Is the CCSD density matrix that of any state? Hydroxydiazene (HNNOH) with N1–H1 at 2 Å, (10e, 9o)

The model geometry is planar Cs, with these bond lengths in Å: N1–N2 1.23; N2–O 1.33; N1–H1 1.02; O–H2 0.98. Angles: O–N2–N1 113°, H1–N1–N2 107°, H2–O–N2 107°. Dihedrals: O–N2–N1–H1 180°, H2–O–N2–N1 0°. From there N1–H1 is set to 2 Å, the pieces moving rigidly. H is the Coulomb Hamiltonian of 10 electrons in the 9 natural orbitals of a ¹A′ CASSCF/cc-pVDZ solution, with 7 inner orbitals (7 a′) kept full. This finite model is defined by its integrals in double precision, and its lower bounds say nothing about the continuum.

Orbitals (Cs labels; main atomic weights):
1 (a″): O 2pπ
2 (a′): σ(N1–N2); N2 2p 46%, N1 2p 45%
3 (a′): σ(N2–O); O 2p 49%, N2 2p 40%
4 (a″): π(N1–N2); N1 2p 55%, N2 2p 40%
5 (a′): σ(N1–H1); H1 1s 47%, N1 2p 45%
6 (a′): σ*(N1–H1); H1 1s 52%, N1 2p 41%
7 (a″): π*(N1–N2); N2 2p 49%, N1 2p 44%
8 (a′): σ*(N2–O); N2 2p 36%, O 2p 29%, N2 2s 16%
9 (a′): σ*(N1–N2); N2 2p 39%, N1 2p 32%

The determinant Φ with occupations |222220000⟩ lies at −184.6593 hartree. E is H's lowest singlet eigenvalue, in millihartree (mEh) from there, and −E will be called the correlation energy. Which positivity conditions do the CCSD moments break, and does that take the CCSD energy below E?

Energy bounds are rounded outwards (lower ones down, upper ones up), and the Hartree–Fock, MP2, CCSD and CCSD(T) energies towards E. The bounds' gaps, and the percentages that follow, come from the printed numbers.

⟨H⟩ is linear in the one- and two-electron density matrices (the moments), so its minimum under conditions that every state obeys is a lower bound, here certified in interval arithmetic. The minimizing moments are called the optimum. With annihilators a, occupations n = a†a and their total N, ⟨B†B⟩ ≥ 0 for any linear combination B of monomials aa (D), a†a† (Q) or a†a (G). For aaa (T1) or a†aa (T2), the three-electron terms cancel in ⟨B†B + BB†⟩ ≥ 0. The moments are spin-invariant, and obey the sum rules ⟨X(N − 10)⟩ = ⟨XS_z⟩ = 0 for X = 1 or a†a.

Full CI (2,688 ¹A′ functions) gives a state Ψ with the leading weights |222220000⟩ 0.751, |222202000⟩ 0.171, |222020200⟩ 0.023, |212120101⟩ 0.0067, |222002200⟩ 0.0056, |220220020⟩ 0.0052. Ψ proves E ≤ −223.652 and is numerically exact, so a lower bound's gap to that is its own slack. MP2, CCSD (iterated from the CISD amplitudes) and CCSD(T) are floating-point values for the same H, on the restricted Hartree–Fock solution that Φ relaxes to. Its HOMO–LUMO gap is 0.40 hartree. In mEh from Φ, it lies at −0.924, MP2 at −162.956, CCSD at −219.021 and CCSD(T) at −222.770.

The CCSD moments are symmetrized matrix elements between its left (Λ) and right states. They obey the sum rules and give its energy, but since the two states differ, squares need not be positive. Like the optima, they are uncertified. In this selection, n with no arrow counts both spins, and S is an orbital's spin.
rounded mean of | Ψ | CCSD | DQG+T1+T2 | DQG
n₁ | 1.990 | 1.993 | 1.990 | 1.981
n₂ | 1.976 | 1.977 | 1.975 | 1.970
n₃ | 1.965 | 1.968 | 1.964 | 1.960
n₄ | 1.919 | 1.922 | 1.917 | 1.901
n₅ | 1.621 | 1.635 | 1.620 | 1.613
n₆ | 0.380 | 0.366 | 0.381 | 0.401
n₇ | 0.089 | 0.084 | 0.092 | 0.104
n₈ | 0.035 | 0.033 | 0.036 | 0.042
n₉ | 0.024 | 0.023 | 0.025 | 0.029
a†₆↑a†₆↓a₅↓a₅↑ | −0.383 | −0.378 | −0.382 | −0.387
a†₇↑a†₇↓a₄↓a₄↑ | −0.168 | −0.167 | −0.169 | −0.177
a†₈↑a†₈↓a₃↓a₃↑ | −0.082 | −0.083 | −0.082 | −0.094
S₄·S₇ | −0.009 | −0.007 | −0.008 | −0.012
S₂·S₉ | −0.007 | −0.006 | −0.006 | −0.007

An eigenvalue is the least value of a condition's mean square over B with coefficients of norm 1. For the CCSD moments:
condition | eigenvalue | its operator B
D | −0.00059 | 0.69 a₇↓a₆↑ − 0.69 a₇↑a₆↓ + 0.11 a₈↓a₇↑ − 0.11 a₈↑a₇↓ + …
Q | −0.00065 | 0.69 a†₄↑a†₅↓ − 0.69 a†₄↓a†₅↑ − 0.13 a†₁↑a†₃↓ + 0.13 a†₁↓a†₃↑ + …
G | −0.0012 | 0.75 a†₄↑a₇↓ + 0.52 a†₅↑a₆↓ + 0.21 a†₃↑a₈↓ − 0.20 a†₆↑a₅↓ − 0.14 a†₂↑a₉↓ + …
T1 | −0.00023 | 0.74 a₇↑a₆↓a₁↑ − 0.42 a₇↓a₆↑a₁↑ − 0.32 a₇↑a₆↑a₁↓ + 0.19 a₈↓a₇↑a₁↑ − 0.14 a₈↑a₆↓a₃↑ + …
T2 | −0.0045 | 0.51 a†₅↓a₆↓a₆↑ − 0.47 n₆↑a₅↑ − 0.47 n₆↓a₅↑ + 0.38 n₅↓a₅↑ − 0.15 n₈↑a₅↑ + …

CCSD violates Q, for example on orbitals 2 [σ(N1–N2)], 4 [π(N1–N2)] and 7 [π*(N1–N2)]. Take B₁ = a†₇↑a†₇↓, B₂ = a†₄↑a†₄↓ and B₃ = a†₂↑a†₂↓.
rounded mean of | Ψ | CCSD
B₁†B₁ = (1−n₇↑)(1−n₇↓) = 1 − n₇↑ − n₇↓ + n₇↑n₇↓ | 0.94207 | 0.94532
B₂†B₂ = (1−n₄↑)(1−n₄↓) = 1 − n₄↑ − n₄↓ + n₄↑n₄↓ | 0.03049 | 0.02929
B₃†B₃ = (1−n₂↑)(1−n₂↓) = 1 − n₂↑ − n₂↓ + n₂↑n₂↓ | 0.00493 | 0.00462
B₁†B₂ = a₇↓a₇↑a†₄↑a†₄↓ = a†₄↑a†₄↓a₇↓a₇↑ | −0.16781 | −0.16663
B₁†B₃ = a₇↓a₇↑a†₂↑a†₂↓ = a†₂↑a†₂↓a₇↓a₇↑ | −0.01028 | −0.01022
B₂†B₃ = a₄↓a₄↑a†₂↑a†₂↓ = a†₂↑a†₂↓a₄↓a₄↑ | 0.00272 | 0.00276
For B = B₁ + 6B₂ − B₃, the last column gives ⟨B†B⟩ = 0.94532 + 36×0.02929 + 0.00462 − 12×0.16663 + 2×0.01022 − 12×0.00276 = −0.00786, against 0.01884 in Ψ.

CCSD violates G, for example on orbitals 1 [O 2pπ], 4 [π(N1–N2)], 5 [σ(N1–H1)], 6 [σ*(N1–H1)], 7 [π*(N1–N2)] and 8 [σ*(N2–O)]. Take B₁ = a†₇↓a₅↓, B₂ = a†₄↑a₆↑ and B₃ = a†₁↑a₈↑.
rounded mean of | Ψ | CCSD
B₁†B₁ = n₅↓(1−n₇↓) = n₅↓ − n₅↓n₇↓ | 0.77592 | 0.77734
B₂†B₂ = (1−n₄↑)n₆↑ = n₆↑ − n₄↑n₆↑ | 0.00925 | 0.00219
B₃†B₃ = (1−n₁↑)n₈↑ = n₈↑ − n₁↑n₈↑ | 0.00169 | 0.00126
B₁†B₂ = a†₅↓a₇↓a†₄↑a₆↑ = a†₄↑a†₅↓a₇↓a₆↑ | 0.03548 | 0.04023
B₁†B₃ = a†₅↓a₇↓a†₁↑a₈↑ = −a†₁↑a†₅↓a₈↑a₇↓ | 0.00079 | 0.00074
B₂†B₃ = a†₆↑a₄↑a†₁↑a₈↑ = −a†₁↑a†₆↑a₈↑a₄↑ | −0.00054 | −0.00051
For B = B₁ − 17B₂ − 7B₃, the last column gives ⟨B†B⟩ = 0.77734 + 289×0.00219 + 49×0.00126 − 34×0.04023 − 14×0.00074 − 238×0.00051 = −0.02757, against 2.18608 in Ψ.

CCSD violates T2, for example on orbitals 1 [O 2pπ], 4 [π(N1–N2)], 5 [σ(N1–H1)], 6 [σ*(N1–H1)] and 7 [π*(N1–N2)]. Take B₁ = a†₇↓a₄↑a₁↑, B₂ = a†₆↓a₅↑a₁↑, B₃ = a†₅↓a₆↑a₁↑ and B₄ = a†₄↓a₇↑a₁↑ (braces are anticommutators).
rounded mean of | Ψ | CCSD
{B₁†, B₁} = n₁↑n₄↑(1−n₇↓) + (1−n₁↑)(1−n₄↑)n₇↓ = n₇↓ + n₁↑n₄↑ − n₁↑n₇↓ − n₄↑n₇↓ | 0.94350 | 0.94726
{B₂†, B₂} = n₁↑n₅↑(1−n₆↓) + (1−n₁↑)(1−n₅↑)n₆↓ | 0.80397 | 0.81064
{B₃†, B₃} = n₁↑(1−n₅↓)n₆↑ + (1−n₁↑)n₅↓(1−n₆↑) | 0.18864 | 0.18296
{B₄†, B₄} = n₁↑(1−n₄↓)n₇↑ + (1−n₁↑)n₄↓(1−n₇↑) | 0.03256 | 0.03188
{B₁†, B₂} = −[n₁↑ + (1−n₁↑)]a†₄↑a†₆↓a₇↓a₅↑ = −a†₄↑a†₆↓a₇↓a₅↑ | −0.02174 | −0.02627
{B₁†, B₃} = −[n₁↑ + (1−n₁↑)]a†₄↑a†₅↓a₇↓a₆↑ = −a†₄↑a†₅↓a₇↓a₆↑ | −0.03548 | −0.04023
{B₁†, B₄} = −[n₁↑ + (1−n₁↑)]a†₄↑a†₄↓a₇↓a₇↑ = −a†₄↑a†₄↓a₇↓a₇↑ | 0.16781 | 0.16663
{B₂†, B₃} = −[n₁↑ + (1−n₁↑)]a†₅↑a†₅↓a₆↓a₆↑ = −a†₅↑a†₅↓a₆↓a₆↑ | 0.38253 | 0.37811
{B₂†, B₄} = −[n₁↑ + (1−n₁↑)]a†₄↓a†₅↑a₇↑a₆↓ = −a†₄↓a†₅↑a₇↑a₆↓ | −0.03548 | −0.04023
{B₃†, B₄} = −[n₁↑ + (1−n₁↑)]a†₄↓a†₆↑a₇↑a₅↓ = −a†₄↓a†₆↑a₇↑a₅↓ | −0.02174 | −0.02627
For B = 3B₁ + 3B₂ − 8B₃ − 18B₄, the last column gives ⟨B†B + BB†⟩ = 9×0.94726 + 9×0.81064 + 64×0.18296 + 324×0.03188 − 18×0.02627 + 48×0.04023 − 108×0.16663 − 48×0.37811 + 108×0.04023 − 288×0.02627 = −0.04840, against 0.74715 in Ψ.

The lower bounds L are:
conditions | L | gap over −E | seconds
DQ | −1522.263 | 581% | 0.4
DQG | −245.896 | 9.9% | 0.5
DQG+T1 | −234.064 | 4.7% | 1.3
DQG+T1+T2 | −225.005 | 0.60% | 12
Each comes with an identity ⟨H⟩ − L = a sum of squares, which holds for any moments that obey the sum rules. Split by condition, the certificates found give, in mEh:
certificate | moments | D | Q | G | T1 | T2 | rounding | ⟨H⟩ − L
DQ | Ψ | 231.423 | 1067.186 | – | – | – | 0.002 | 1298.611
DQ | CCSD | 229.645 | 1073.597 | – | – | – | 0.000 | 1303.242
DQG | Ψ | 1.692 | 3.090 | 17.461 | – | – | 0.001 | 22.244
DQG | CCSD | 1.581 | 3.191 | 22.103 | – | – | 0.000 | 26.875
DQG+T1 | Ψ | 0.354 | 0.545 | 4.603 | 4.909 | – | 0.001 | 10.412
DQG+T1 | CCSD | 0.123 | 0.673 | 8.856 | 5.392 | – | −0.001 | 15.043
DQG+T1+T2 | Ψ | 0.007 | 0.019 | 0.401 | 0.023 | 0.902 | 0.001 | 1.353
DQG+T1+T2 | CCSD | 0.012 | 0.105 | 1.772 | 0.029 | 4.065 | 0.001 | 5.984

CCSD is at least 4.631 mEh above E (about 2.1% of −E), although no state has its moments. CCSD(T) is at least 0.882 mEh above E (about 0.39% of −E). MP2 is at least 60.696 mEh above E (about 27% of −E).